The one-dimensional soft-Coulomb model of [He–H–H]²⁺

Two electrons on a continuous line repel by w(r) = 1/√(r² + 0.5625), in atomic units. Fixed nuclei of charges 2, 1 and 1 at x = −3, 0 and 3 attract each with v(x) = −2/√((x + 3)² + 0.5625) − 1/√(x² + 0.5625) − 1/√((x − 3)² + 0.5625). E is the lowest singlet, and E′ the lowest triplet. Nuclear repulsion is not included.

Bounds, including those on v, orbital energies and Onsager's cost, are rounded outwards (lower ones down, upper ones up). Tabulated gaps and the percentage recovered come from the printed numbers.

Cutting the line at ±9 with Neumann conditions can only lower E, and v ≥ −0.525 outside. With one or two electrons out there, their repulsion dropped and the rest bounded as below, the energy is at least −2.427 − 0.525 = −2.952 or −2 × 0.525 = −1.050. So a lower bound for |x| < 9 holds on the whole line, up to −2.952.

At the nuclei, v(−3) = −8/3 − 1/√9.5625 − 1/√36.5625 = −3.155, v(0) = −2/√9.5625 − 4/3 − 1/√9.5625 = −2.303 and v(3) = −2/√36.5625 − 1/√9.5625 − 4/3 = −1.987. Inside the cuts, orbitals 1 to 4 have energies of at least −2.427, −1.878, −1.546, −1.285. Dropping w gives E ≥ −2 × 2.427 = −4.854.

Onsager: w is positive definite, so the two electrons with countercharges 1, 0.5 and 0.2 at −3, 0 and 3 have energy ≥ 0, self-terms included. In place of their repulsion, v becomes −1/√((x + 3)² + 0.5625) − 0.5/√(x² + 0.5625) − 0.8/√((x − 3)² + 0.5625), at a cost of ½(2 + 1² + 0.5² + 0.2²)w(0) + 0.6w(3) + 0.2w(6) ≤ 2.421. The new levels inside the cuts give E ≥ −2 × 1.192 − 2.421 = −4.805, recovering 6% of w's effect (about 0.810).

A preliminary trial state gives E ≤ −4.04. Bazley's inequality w ≥ P[P(w + c)⁻¹P]⁻¹P − c holds for any projection P and shift c > 0. If P keeps the orbital products with energy under the cutoff −4.04 + c, all others stay at or above −4.04, and a finite matrix gives the bound. For the orbitals (1,1) alone, ⟨w⟩ ≈ 0.940 would become 1/1.145 − 0.05 ≈ 0.823 at c = 0.05. The cutoff −3.99 keeps (1,1) and (1,2), where 1/(w + 0.05) ≈ [[1.145, −0.266], [−0.266, 2.334]]. From unrounded entries and orbital energies, H becomes [[−4.007, 0.102], [0.102, −3.915]], which gives −4.073. The best trial state's main configurations in the first eight orbitals have these uncertified weights.
orbitals | energy | in that matrix's lowest state | in the best trial state
(1,1) | −2 × 2.427 = −4.854 | 0.7054 | 0.5931
(1,2) | −2.427 − 1.878 = −4.305 | 0.2946 | 0.3539
(1,3) | −2.427 − 1.546 = −3.973 | left out | 0.0225
(2,2) | −2 × 1.878 = −3.756 | left out | 0.0143
(1,4) | −2.427 − 1.285 = −3.712 | left out | 0.0090
(2,3) | −1.878 − 1.546 = −3.424 | left out | 0.0024
(2,4) | −1.878 − 1.285 = −3.163 | left out | 0.0015
all others | – | under 0.0005 | 0.0033

Rayleigh–Ritz with walls at ±9 gives upper bounds, and gaps are relative to w's effect, 0.810.
c | cutoff | Neumann states | lower | upper | gap | time
0.05 | −3.99 | 2 | −4.073 | −3.993 | 9.9% | 20 ms
0.7 | −3.34 | 7 | −4.049 | −4.037 | 1.5% | 20 ms
1.5 | −2.54 | 17 | −4.0454 | −4.0424 | 0.37% | 20 ms
3 | −1.04 | 51 | −4.04443 | −4.04360 | 0.10% | 30 ms
10 | 5.96 | 246 | −4.044163 | −4.044135 | 0.0035% | 70 ms
30 | 25.96 | 779 | −4.0441571 | −4.0441549 | 0.00027% | 0.62 s
At the fixed cutoff 5.96, c = 0.5 gives −4.0443649, c = 5 gives −4.0441852, c = 10 gives −4.0441625 and c = 11 gives only the omitted states' 5.96 − 11 = −5.04. Altogether −4.0441571 ≤ E ≤ −4.0441549. Even without w, the enclosures of the orbital energies would leave a gap of 7.0×10⁻⁷.

The same method encloses the other state.
state | bound without w (inside the cuts) | main orbitals and weight | lower | upper | minus E
lowest triplet | −4.305 | (1,2), 89% | −3.9625020 | −3.9624983 | [0.0816529, 0.0816588]

Moving the three nuclei gives:
spacings | nuclear repulsion | that plus E | E′ − E
2, 2 | 3w(2) + 2w(4) = 1.8959 | [−2.79038, −2.79037] | [0.19404, 0.19406]
2.5, 2.5 | 3w(2.5) + 2w(5) = 1.5450 | [−2.76876, −2.76875] | [0.12097, 0.12099]
3, 3 | 3w(3) + 2w(6) = 1.30090179 | [−2.7432554, −2.7432531] | [0.0816529, 0.0816588]
3.5, 3.5 | 3w(3.5) + 2w(7) = 1.1222 | [−2.72270, −2.72269] | [0.05851, 0.05854]
4.5, 4.5 | 3w(4.5) + 2w(9) = 0.8791 | [−2.70185, −2.70183] | [0.03571, 0.03574]
The total rises at each step outwards.